The order of the levels of a Coulomb, logarithmic and linear potential for strangeonium

In the continuum in three dimensions, H = −2∇² + V(r), in GeV and GeV⁻¹, for two quarks of mass 0.5, with V(r) = −0.25/r + 0.2 ln r + 0.1r. A level's label starts with its number of radial nodes plus one. In what order do the lowest levels come, and how short a proof does each step have?

Bounds are rounded outwards (lower ones down, upper ones up), and each staircase's heights away from the curve that it bounds, sometimes with an extra margin. Gaps between levels come from the printed numbers.

At a fixed energy ε, w = √r times the radial function obeys w″ = Qw in the variable ln r, with Q = (ℓ + ½)² + 0.5r²(V − ε). By Sturm's theorem its zeros count the sector's levels below ε, and raising Q can only remove zeros. So a staircase above Q can prove that one level is below ε, and a staircase below Q that the next is above. The table lists consecutive levels from a validated integration, with the running number of states, not counting spin. It then gives the uncertified kinetic energy, the gap to the next level, between the middles of their intervals and relative to the lower one's kinetic energy, a separating ε, and the fewest steps found for the two staircases, with at most 60 each and round radii.

level | E between | states | ⟨T⟩ | gap | ε | steps
1s | 0.7917 and 0.7918 | 1 | 0.321 | 126% | 1.08 | 5 + 4
1p | 1.1965 and 1.1966 | 4 | 0.394 | 54% | 1.3 | 9 + 12
2s | 1.4089 and 1.4090 | 5 | 0.461 | 21% | 1.46 | 32 + 11
1d | 1.5043 and 1.5044 | 10 | 0.468 | 39% | 1.6 | 8 + 12
2p | 1.6890 and 1.6891 | 13 | 0.526 | 15% | 1.74 | 28 + 16
1f | 1.7678 and 1.7679 | 20 | 0.537 | 19% | 1.8 | 19 + 30
3s | 1.8700 and 1.8701 | 21 | 0.585 | 11% | – | none found
2d | 1.9343 and 1.9344 | 26 | 0.590 | 12% | 1.98 | 27 + 17
1g | 2.0040 and 2.0041 | 35 | 0.603 | – | – | –

Three of these pairs of staircases are written out below. On a step of height ±k², let a be k times its length in ln r. Then y = w′/w becomes k(y + k tanh a)/(k + y tanh a) for +k², and k(y − k tan a)/(k + y tan a) for −k². A finite first step starts w at y = k, and the last step adds a zero if it's entered with y < −k. A wall is an infinitely high step, which starts w at zero or ends the count. Each row gives the radius where a step ends, its height (proved in interval arithmetic), a, the new y and the zeros so far. The proof itself uses unrounded a and y.

For 1p < 1.3, Q = 0.025(90 − 5r − 26r² + 2r³ + 4r² ln r), and a staircase above Q must give at least one zero:
r | height | a | y | zeros
1.95 | 2.26 | – | 1.503 | 0
2.8 | 0.16 | 0.1447 | 1.013 | 0
3.6 | −1.29 | 0.2854 | 0.5390 | 0
4.4 | −2.63 | 0.3254 | −0.007387 | 0
7 | −3.75 | 0.8991 | −2.455 | 0
8.2 | −0.76 | 0.1379 | −4.230 | 0
9.8 | 7.58 | 0.4907 | −9.882 | 0
13.5 | 52.56 | 2.322 | 8.218 | 1
∞ | wall | – | – | 1

For 2s > 1.3, Q = 0.025(10 − 5r − 26r² + 2r³ + 4r² ln r), and a staircase below Q must give at most one zero:
r | height | a | y | zeros
0.265 | 0.16 | – | 0.4000 | 0
0.58 | −0.05 | 0.1752 | 0.2738 | 0
0.87 | −0.33 | 0.2329 | 0.1235 | 0
1.15 | −0.66 | 0.2267 | −0.06169 | 0
1.45 | −1.07 | 0.2398 | −0.3192 | 0
1.85 | −1.68 | 0.3158 | −0.8077 | 0
2.3 | −2.43 | 0.3394 | −1.662 | 0
3 | −3.64 | 0.5069 | −5.272 | 0
7.9 | −6.68 | 2.503 | −1.332 | 1
9.2 | −3.76 | 0.2954 | −2.430 | 1
11 | 1.8 | 0.2397 | −3.685 | 1
∞ | 15.78 | – | k ≈ 3.972 | 1

For 2s < 1.46, Q = 0.005(50 − 25r − 146r² + 10r³ + 20r² ln r), and a staircase above Q must give at least two zeros:
r | height | a | y | zeros
0.28 | 0.26 | – | 0.5099 | 0
0.47 | 0.15 | 0.2006 | 0.4653 | 0
0.62 | 0.02 | 0.03917 | 0.4171 | 0
0.77 | −0.11 | 0.07186 | 0.3606 | 0
0.92 | −0.27 | 0.09248 | 0.2935 | 0
1.1 | −0.45 | 0.1199 | 0.2021 | 0
1.25 | −0.69 | 0.1062 | 0.1107 | 0
1.4 | −0.91 | 0.1081 | 0.007031 | 0
1.55 | −1.15 | 0.1091 | −0.1104 | 0
1.7 | −1.4 | 0.1093 | −0.2427 | 0
1.85 | −1.67 | 0.1093 | −0.3926 | 0
2 | −1.95 | 0.1089 | −0.5625 | 0
2.2 | −2.24 | 0.1426 | −0.8218 | 0
2.4 | −2.64 | 0.1414 | −1.135 | 0
2.65 | −3.05 | 0.1731 | −1.625 | 0
3 | −3.59 | 0.2350 | −2.615 | 0
4.6 | −4.35 | 0.8915 | 9.402 | 1
5.2 | −7.67 | 0.3395 | 3.830 | 1
5.8 | −8.65 | 0.3212 | 1.990 | 1
7.4 | −9.36 | 0.7453 | −0.5210 | 1
7.9 | −8.74 | 0.1933 | −1.139 | 1
8.4 | −7.65 | 0.1697 | −1.736 | 1
8.9 | −6.12 | 0.1430 | −2.327 | 1
9.5 | −3.63 | 0.1243 | −3.027 | 1
10 | −0.97 | 0.05052 | −3.643 | 1
10.5 | 2.27 | 0.07351 | −4.294 | 1
11 | 6.11 | 0.1150 | −5.007 | 1
11.5 | 10.62 | 0.1449 | −5.825 | 1
12.5 | 21.75 | 0.3889 | −7.626 | 1
14 | 44.35 | 0.7547 | −12.53 | 1
17.5 | 130.13 | 2.545 | 14.84 | 2
∞ | wall | – | – | 2

For 1d > 1.46, Q = 6.25 − 0.125r − 0.73r² + 0.05r³ + 0.1r² ln r, and a staircase below Q must give no zeros:
r | height | a | y | zeros
2.55 | 2.62 | – | 1.619 | 0
3.3 | 0.98 | 0.2552 | 1.325 | 0
4 | −0.52 | 0.1387 | 0.9742 | 0
4.6 | −1.68 | 0.1812 | 0.6477 | 0
5.3 | −2.79 | 0.2366 | 0.2240 | 0
8.3 | −3.79 | 0.8732 | −1.845 | 0
9.3 | −1.91 | 0.1572 | −2.619 | 0
10.5 | 1.45 | 0.1461 | −3.571 | 0
12 | 8.25 | 0.3835 | −4.624 | 0
19.5 | 21.81 | 2.267 | −1.695 | 0
∞ | 209.92 | – | k ≈ 14.49 | 0

For 1d < 1.6, Q = 0.025(250 − 5r − 32r² + 2r³ + 4r² ln r), and a staircase above Q must give at least one zero:
r | height | a | y | zeros
2.9 | 6.26 | – | 2.502 | 0
4 | 1.28 | 0.3638 | 1.636 | 0
4.9 | −1.63 | 0.2591 | 0.9683 | 0
5.9 | −3.87 | 0.3653 | 0.1816 | 0
8.8 | −5.88 | 0.9695 | −3.023 | 0
10.5 | 0.55 | 0.1310 | −6.237 | 0
13.5 | 29.22 | 1.358 | 139.6 | 1
∞ | wall | – | – | 1

For 2p > 1.6, Q = 0.025(90 − 5r − 32r² + 2r³ + 4r² ln r), and a staircase below Q must give at most one zero:
r | height | a | y | zeros
1.1 | 1.2 | – | 1.095 | 0
1.7 | 0.1 | 0.1377 | 0.7726 | 0
2.2 | −1 | 0.2578 | 0.4228 | 0
2.65 | −2.1 | 0.2697 | 0.02053 | 0
3.1 | −3.3 | 0.2849 | −0.5098 | 0
3.6 | −4.6 | 0.3207 | −1.327 | 0
4.4 | −6.7 | 0.5194 | −3.971 | 0
9.4 | −11.3 | 2.552 | −0.9613 | 1
10.5 | −8.3 | 0.3188 | −2.149 | 1
12 | −3.5 | 0.2498 | −3.715 | 1
13.5 | 7.7 | 0.3268 | −4.917 | 1
∞ | 25.2 | – | k ≈ 5.020 | 1